Weighted clusters for the spin-1/2 J–Q model on the rectangular lattice, J = (1, 0.6), Q = 1

Spins 1/2 sit on the infinite rectangular lattice (a square lattice of coupled chains). Its 2D cell has one site (A), and A(1,0) is A shifted by (1,0) cells. Each cell's two bonds form two symmetry classes:
class 1, J₁ = 1: A–A(1,0) (making chains)
class 2, J₂ = 0.6: A–A(0,1) (making chains)
H = Σ J Sᵢ·Sⱼ − Q Σ R counts each bond once, with Q = 1 and ħ = 1. Each cell has a term R on the ring A–A(0,1)–A(1,1)–A(1,0). On a ring 1–2–3–4, R = Π₁₂Π₃₄ + Π₁₄Π₂₃, with the singlet projector Πᵢⱼ = 1/4 − Sᵢ·Sⱼ. Bound the ground-state energy per site, e.

Bounds are rounded outwards (lower ones down, upper ones up). Unless stated otherwise, gaps and percentages come from the printed numbers.

Let c₁, c₂ be the means of ⟨S·S⟩ over each class and r that of ⟨R⟩ over the rings. Then e = c₁ + 0.6 c₂ − r. One bond has S·S = −3/4, 1/4 at total spin 0, 1, with levels −0.75, 0.25 in class 1; −0.45, 0.15 in class 2. R lies between 0 and 3/2. Term by term, e ≥ −0.75 − 0.45 − 1.5 = −2.7000.

Any state bounds e from above. These repeat a unit along the given cell vectors, perhaps with commuting or disjoint gates on top, so that interval arithmetic can evaluate them on the infinite lattice.
optimized unit | repeated by | e ≤
two unentangled spins | (1,1) (1,−1) | −0.9 + 10⁻⁶
one 16-site cluster | (4,0) (0,4) | −1.2433
one 16-site cluster joined by three 4-site gates | (4,0) (0,4) | −1.3034

For Anderson's cluster bound, spread one cell's total couplings, 1 for c₁, 0.6 for c₂ and −1 for r, over the matching terms in a cluster, to make an operator W. Averaged over its symmetry copies, ⟨W⟩ = e in the ground state, so e ≥ λ for its lowest eigenvalue λ. The weights can be tuned, and other terms added with weights that cancel over equivalent places, since neither changes that average. These are six of 39 clusters tried with tuned weights, each the best trade-off of bound and simplicity in its size range, except IV, picked as a weaker contrast:
I, a square with two of its eight neighbours: A, A(1,0), A(1,1), A(0,1), A(−1,0), A(0,−1)
II, a square with four of its eight neighbours: A, A(1,0), A(1,1), A(0,1), A(−1,0), A(−1,1), A(0,−1), A(1,−1)
III, A with its four neighbours and six further sites: A, A(0,1), A(0,−1), A(1,0), A(−1,0), A(2,0), A(−2,0), A(1,1), A(1,−1), A(−1,1), A(−1,−1)
IV, a class-1 bond with its six neighbours and four further sites: A, A(1,0), A(−1,0), A(2,0), A(0,1), A(0,−1), A(1,1), A(1,−1), A(−1,1), A(−1,−1), A(2,1), A(2,−1)
V, A with its four neighbours and eight further sites: A, A(0,1), A(0,−1), A(1,0), A(−1,0), A(0,2), A(0,−2), A(2,0), A(−2,0), A(1,1), A(1,−1), A(−1,1), A(−1,−1)
VI, a class-2 bond with its six neighbours and eight further sites: A, A(0,1), A(0,−1), A(0,2), A(1,0), A(−1,0), A(1,1), A(−1,1), A(1,−1), A(−1,−1), A(1,2), A(−1,2), A(2,0), A(−2,0), A(2,1), A(−2,1)

The table has certified lower bounds on e, with the number of free weights in brackets. The gap is from a row's best bound to the best trial state's energy, relative to 1.1784, that state's depth below the infinite-temperature energy −0.125.
cluster | sites | bonds by class | equal weights | tuned weights | added pair terms | added four-site terms | gap | seconds
I | 6 | 3+3 | −2.0633 | −1.5537 (4) | −1.5244 (8) | −1.5115 (17) | 18% | 0.1
II | 8 | 5+5 | −1.8146 | −1.4956 (10) | −1.4672 (22) | −1.4564 (143) | 13% | 1
III | 11 | 8+6 | −1.5575 | −1.4541 (3) | −1.4243 (9) | −1.4154 (71) | 9.5% | 3
IV | 12 | 9+8 | −1.6500 | −1.4674 (5) | −1.4449 (12) | −1.4396 (140) | 12% | 30
V | 13 | 8+8 | −1.5187 | −1.4369 (4) | −1.4041 (14) | not run | 8.5% | 0.9
VI | 16 | 12+11 | −1.5333 | −1.4157 (8) | −1.4018 (23) | not run | 8.4% | 24
On VI, tuned weights close 51% of the gap from −1.5333 and added pair terms 6.0%. The 11 sites of III beat the 12 of IV by 0.0242.

Number the sites of VI from 1 to 16. Each row's terms share its weight evenly.
for | terms | equal weight | mean in a ground state of that W | tuned weight
c₁ | 1–5, 1–6, 2–7, 2–8 | 1/3 | −0.341 | 1.11
c₁ | 3–9, 3–10, 4–11, 4–12 | 1/3 | −0.435 | −0.36
c₁ | 5–13, 6–14, 7–15, 8–16 | 1/3 | −0.281 | 0.25
c₂ | 1–2 | 3/55 | −0.320 | 0.35
c₂ | 1–3, 2–4 | 6/55 | −0.306 | 0.1
c₂ | 5–7, 6–8 | 6/55 | −0.384 | 0.18
c₂ | 5–9, 6–10, 7–11, 8–12 | 12/55 | −0.327 | 0.19
c₂ | 13–15, 14–16 | 6/55 | −0.638 | −0.22
r | 1–2–7–5, 6–8–2–1 | −0.25 | 0.901 | −0.22
r | 2–4–11–7, 3–1–5–9, 8–12–4–2, 10–6–1–3 | −0.5 | 0.922 | −0.51
r | 5–7–15–13, 14–16–8–6 | −0.25 | 1.045 | −0.27
Equal weights let c₂ be −0.638 on 13–15 but −0.306 on the equivalent 1–3. Tuning gives these two terms the weights −0.11 and 0.050, and both means become −0.321 in a mixture of the tuned W's lowest states. For total Sᶻ = 0, 1, 2, 3, 4, W's lowest levels are −1.4158, −1.4115, −1.4031, −1.3397, −1.2567, and no other sector goes below the least of them. With these rounded weights, interval Cholesky factorization proves W ≥ −1.4158, so e ≥ −1.4158. The table's −1.4157 comes from a separate certificate, with the weights tuned to seven decimals.

That optimum still tells apart operators that the lattice makes equivalent. Added terms equalize the sets (a), (b) and (c) in turn, each the best of up to four tried, using eight of the 15 further free weights.
set | added terms | mean just before its turn | weight
(a) | S·S on 1–7, 1–8, 2–5, 2–6 | 0.175 | −0.25
(a) | S·S on 1–9, 1–10, 2–11, 2–12 | 0.176 | −0.14
(a) | S·S on 3–5, 3–6, 4–7, 4–8 | 0.197 | 0.1
(a) | S·S on 5–15, 6–16, 7–13, 8–14 | 0.196 | 0.09
(a) | S·S on 9–13, 10–14, 11–15, 12–16 | 0.228 | 0.2
(b) | S·S on 1–15, 1–16, 2–13, 2–14 | −0.141 | 0.01
(b) | S·S on 3–13, 3–14, 4–15, 4–16 | −0.158 | −0.03
(b) | S·S on 5–8, 6–7 | −0.144 | 0
(b) | S·S on 5–10, 6–9, 7–12, 8–11 | −0.139 | 0.02
(c) | S·S on 1–4, 2–3 | 0.160 | −0.14
(c) | S·S on 5–11, 6–12, 7–9, 8–10 | 0.168 | 0.14
The eleven earlier weights are now 0.85, −0.35, 0.5, 0.16, 0.15, 0.15, 0.27, −0.13, −0.41, −0.45, −0.14. With this rounding, W ≥ −1.4031, so e ≥ −1.4031, a gain of 0.0127. With unrounded weights, the three steps bring 93%, 3% and 4% of the gain. The table's −1.4018 comes from a separate certificate, with all 23 free weights tuned to seven decimals.

The best lower bound is the table's entry for VI with added pair terms, whose certificate isn't printed. So −1.4018 ≤ e ≤ −1.3034, which is 0.4034 to 0.5018 below the unentangled state's −0.9. Diagonalizing 18 sites with periods (3,3) (3,−3) gives an uncertified −1.3766.
uncertified mean | optimum of cluster VI | best trial state | difference × coefficient in e
c₁ | −0.3536 | −0.3486 | 0.0050
c₂ | −0.3200 | −0.2967 | 0.0140
r | 0.8561 | 0.7769 | 0.0792
The last column adds up to 0.0982, which differs from cluster VI's gap of 0.0984 owing to rounding.

Retuning cluster V, without added terms, at other values of Q gives these bounds, beside its uncertified means:
Q | e ≥ | c₁ | c₂ | r
0.25 | −0.7863 | −0.40 | −0.29 | 0.85
0.5 | −1.0004 | −0.39 | −0.30 | 0.86
0.75 | −1.2178 | −0.38 | −0.31 | 0.87
1.25 | −1.6571 | −0.37 | −0.31 | 0.88
1.5 | −1.8779 | −0.36 | −0.31 | 0.88
2 | −2.3208 | −0.36 | −0.31 | 0.89
Used as a trial state at another Q, the original ground state has energy e + (−r)(Q − 1), which can't be below that row's bound. Since e ≤ −1.3034, Q = 2 gives r ≤ (−2.3208 + 1.3034)/(−1) ≤ 1.018 and Q = 0.25 gives r ≥ (−0.7863 + 1.3034)/0.75 ≥ 0.689.